Bounds without integrals for a Coulomb-plus-quadratic potential in three dimensions

(a) A particle in three dimensions has H = −∇² + V with V = 9r² − 4/r (ħ²/2m = 1). E₀ is its lowest energy with angular momentum ℓ = 1. Enclose E₀ between the extremes of local energies.
(b) As in (a), with V = 9r² − 6/r.
(c) As in (a), with V = 9r² − 16/r.

Bounds are rounded outwards (lower ones down, upper ones up). Gaps and percentages come from the rounded numbers as printed.

(a) Writing ψ = rYf(r), with Y a spherical harmonic, makes f a radial function in 5 dimensions, with ∇²f = f″ + 4f′/r and weight r⁴.

The positive function φ = exp(−∫W dr) has the local energy U = Hφ/φ = V + div W − W², where div W = W′ + 4W/r. Barta's inequality gives E₀ ≥ inf U. If φ has finite energy, its energy is an average of U, so E₀ ≤ sup U too.

With W = a, U = 9r² − a² + (4a − 4)/r, and inf U is largest near a = 2.74. For W = 3,
  div W = 12/r and W² = 9
  U = 9r² − 9 + 8/r
  r(U − 20/3) = 9r³ − 47r/3 + 8 = (r − 3/4)²(9r + 23/2) + 2(r − 7/8)² + r/48 ≥ 0
so E₀ ≥ 20/3 > 6.66.

With W = br + a, U = (9 − b²)r² − 2abr + 5b − a² + (4a − 4)/r, and inf U is largest near a = 1.00 and b = 2.45. For W = 5r/2 + 1,
  div W = 25/2 + 4/r and W² = 25r²/4 + 5r + 1
  U = 11r²/4 − 5r + 23/2
  U − 203/22 = 11r²/4 − 5r + 25/11 = (11/4)(r − 10/11)² ≥ 0
so E₀ ≥ 203/22 > 9.22.

The same form can make sup U small instead. For W = 3r + 1/2,
  div W = 15 + 2/r and W² = 9r² + 3r + 1/4
  U = −3r + 59/4 − 2/r
  r(79/8 − U) = 3r² − 39r/8 + 2 = 3(r − 13/16)² + 5/256 ≥ 0
so E₀ ≤ 79/8 < 9.88. Here φ = e^(−3r²/2 − r/2) decays.

So 9.22 ≤ E₀ ≤ 9.88, a gap of 7.2% of the kinetic energy (9.14). Numerically (uncertified) E₀ ≈ 9.474. On the same scale the lower bounds 6.66 and 9.22 miss it by 31% and 2.8%, and the upper by 4.4%.

(b) With W = a, U = 9r² − a² + (4a − 6)/r, and inf U is largest near a = 2.93. For W = 3,
  div W = 12/r and W² = 9
  U = 9r² − 9 + 6/r
  r(U − 31/8) = 9r³ − 103r/8 + 6 = 9r(r − 3/4)² + (27/2)(r − 2/3)² + r/16 ≥ 0
so E₀ ≥ 31/8 > 3.87.

With W = br + a, U = (9 − b²)r² − 2abr + 5b − a² + (4a − 6)/r, and inf U is largest near a = 1.50 and b = 2.19. For W = 9r/4 + 3/2,
  div W = 45/4 + 6/r and W² = 81r²/16 + 27r/4 + 9/4
  U = 63r²/16 − 27r/4 + 9
  U − 171/28 = 63r²/16 − 27r/4 + 81/28 = (63/16)(r − 6/7)² ≥ 0
so E₀ ≥ 171/28 > 6.10.

The same form can make sup U small instead. For W = 3r + 1,
  div W = 15 + 4/r and W² = 9r² + 6r + 1
  U = −6r + 14 − 2/r
  r(50/7 − U) = 6r² − 48r/7 + 2 = 6(r − 4/7)² + 2/49 ≥ 0
so E₀ ≤ 50/7 < 7.15. Here φ = e^(−3r²/2 − r) decays.

So 6.10 ≤ E₀ ≤ 7.15, a gap of 10% of the kinetic energy (10.3). Numerically (uncertified) E₀ ≈ 6.440. On the same scale the lower bounds 3.87 and 6.10 miss it by 25% and 3.3%, and the upper by 6.9%.

(c) With W = a, U = 9r² − a² + (4a − 16)/r, and inf U is largest near a = 4.42. For W = 9/2,
  div W = 18/r and W² = 81/4
  U = 9r² − 81/4 + 2/r
  r(U + 85/6) = 9r³ − 73r/12 + 2 = 9r(r − 1/2)² + 9(r − 25/54)² + 23/324 ≥ 0
so E₀ ≥ −85/6 > −14.17.

With W = br + a, U = (9 − b²)r² − 2abr + 5b − a² + (4a − 16)/r, and inf U is largest near a = 4.00 and b = 1.07. For W = r + 4,
  div W = 5 + 16/r and W² = r² + 8r + 16
  U = 8r² − 8r − 11
  U + 13 = 8r² − 8r + 2 = 8(r − 1/2)² ≥ 0
so E₀ ≥ −13.

The same form can make sup U small instead. For W = 3r + 3,
  div W = 15 + 12/r and W² = 9r² + 18r + 9
  U = −18r + 6 − 4/r
  r(−87/8 − U) = 18r² − 135r/8 + 4 = 18(r − 15/32)² + 23/512 ≥ 0
so E₀ ≤ −87/8 < −10.87. Here φ = e^(−3r²/2 − 3r) decays.

So −13.00 ≤ E₀ ≤ −10.87, a gap of 10% of the kinetic energy (21.4). Numerically (uncertified) E₀ ≈ −12.602. On the same scale the lower bounds −14.17 and −13.00 miss it by 7.3% and 1.9%, and the upper by 8.1%.